A four-state model of the spatial extent of divinylamine, bounded by hand

Divinylamine, C₄H₇N, is the planar all-trans zigzag CH₂–CH–NH–CH–CH₂, numbered 1 to 5 in that order. Its chain bonds lie in the yz plane at ±30° to +y, with the even atoms towards +z, and all its angles are 120°. Its bonds, and their symmetric copies, are C1–C2 = 1.35, C2–N3 = 1.39, C–H = 1.09 and N–H = 1.01 Å. Take the Coulomb Hamiltonian Ĥ of 6 π electrons (32 more are frozen) in 5 orbitals: π₁² π₂² π₃² of Hartree–Fock (RHF) in cc-pVDZ, and the 2 virtual π combinations closest to the STO-3G space. A is the spatial extent, Σr² over the 6 active electrons, about the centre of nuclear charge (in a₀²).

Keep only the RHF determinant Φ and the normalized parts π₂ π₃ → π₄ π₅ of ĤΦ, π₃ → π₅ of AΦ and π₂² → π₄² of ĤΦ. In that order, rounding defines a finite model. With rows separated by semicolons, the energy above Φ's, in 0.01 Eh, is
H = [0, 11, 0, 7; 11, 107, −7, −16; 0, −7, 45, 0; 7, −16, 0, 85],
and A = 80.211 + 0.1B, with
B = [0, 0, 102, 0; 0, −55, 68, 0; 102, 68, −42, 0; 0, 0, 0, −27].
Enclose ⟨B⟩ in the lowest eigenvector ψ of H, whose eigenvalue is E₀. Bounds are rounded outwards.

The bounds on s² and 2sΔ, and the second proof's energy U, are rounded up before they are used. Widths and the percentage come from the printed numbers.

Without its first row and column, H has Gershgorin discs that start at 107 − 7 − 16 = 84, 45 − 7 = 38 and 85 − 16 = 69. By interlacing, its second eigenvalue is at least β = 38. The discs of B give −212 ≤ B ≤ 128. A trial vector with mean energy U and variance σ² is within an angle of ψ whose sine s obeys s² ≤ σ²/(σ² + (β − U)²). If B has mean b and variance Δ² in it, splitting ψ along and across it gives b − 2sΔ − s²(b + 212) ≤ ⟨B⟩ ≤ b + 2sΔ + s²(128 − b).

Φ itself has U = b = 0, σ² = 11² + 7² = 170 and Δ² = 102² = 10404. So s² ≤ 170/(170 + 38²) ≈ 0.106, 2sΔ ≤ 66.5, and ⟨B⟩ lies in [−89, 81].

First-order perturbation theory gives (1, −11/107, 0/45, −7/85), and 20 times that rounds to v = (20, −2, 0, −2). Then v·v = 408, Hv = (−36, 38, 14, 2) and Bv = (0, 110, 1904, 54), so U = −800/408 ≈ −1.96078, σ² = 2940/408 − U² ≈ 3.3612, b = −328/408 ≈ −0.804 and Δ² = 3640232/408 − b² ≈ 8921. So s² ≤ 3.3612/(3.3612 + 39.961²) ≈ 0.00211, 2sΔ ≤ 8.68, and ⟨B⟩ lies in [−10, 9].

Correcting each entry but the first by its residual over H_ii − U gives (20, −2 − 34.1/109, −14/47, −2 + 1.9/87), and 5 times that rounds to v = (100, −12, −1, −10). Then v·v = 10245, Hv = (−202, −17, 39, 42) and Bv = (−102, 592, 9426, 270), so U = −20455/10245 ≈ −1.996584, σ² = 44378/10245 − U² ≈ 0.34533, b = −29430/10245 ≈ −2.873 and Δ² = 89283244/10245 − b² ≈ 8707. So s² ≤ 0.34533/(0.34533 + 39.997²) ≈ 0.000216, 2sΔ ≤ 2.75, and ⟨B⟩ lies in [−5.7, 0.0].

A second proof needs no gap. If H + λB − L is positive, its mean in ψ gives λ⟨B⟩ ≥ L − E₀ ≥ L − U, with U = −1.9965 from the last v. Each L is just under the lowest eigenvalue of H + λB, found numerically, at the best of 12 round λ of each sign. For λ = 0.005 and L = −2.0268 that matrix is [2.0268, 11, 0.51, 7; 11, 108.7518, −6.66, −16; 0.51, −6.66, 46.8168, 0; 7, −16, 0, 86.8918]. Eliminating from the last row up, exactly but shown rounded, leaves [1.46288, 12.28896, 0.51; 12.28896, 105.80561, −6.66; 0.51, −6.66, 46.8168], then [1.45732, 12.36151; 12.36151, 104.85818], and finally 1.45732 − 12.36151²/104.85818 ≈ 5×10⁻⁵. All pivots are positive, so ⟨B⟩ ≥ (−2.0268 + 1.9965)/0.005 = −6.06.

For λ = −0.005 and L = −1.9846 that matrix is [1.9846, 11, −0.51, 7; 11, 109.2596, −7.34, −16; −0.51, −7.34, 47.1946, 0; 7, −16, 0, 87.1196]. Eliminating from the last row up, exactly but shown rounded, leaves [1.42215, 12.28559, −0.51; 12.28559, 106.32111, −7.34; −0.51, −7.34, 47.1946], then [1.41664, 12.20627; 12.20627, 105.17955], and finally 1.41664 − 12.20627²/105.17955 ≈ 8×10⁻⁵. All pivots are positive, so ⟨B⟩ ≤ (−1.9846 + 1.9965)/(−0.005) = −2.38.

The second proof's interval is 1.5 times narrower than the first proof's best. Together they put ⟨B⟩ in [−5.7, −2.38], and this model's ⟨A⟩ in [79.641, 79.973] a₀². Diagonalization (uncertified) gives E₀ = −2.0009, a second eigenvalue of 44.2 against β = 38, and ⟨B⟩ = −4.221, of whose size the width is 79%. With all ¹A₁ states of these orbitals, ⟨A⟩ would be 79.21; the bounds cover neither the truncation nor the rounding.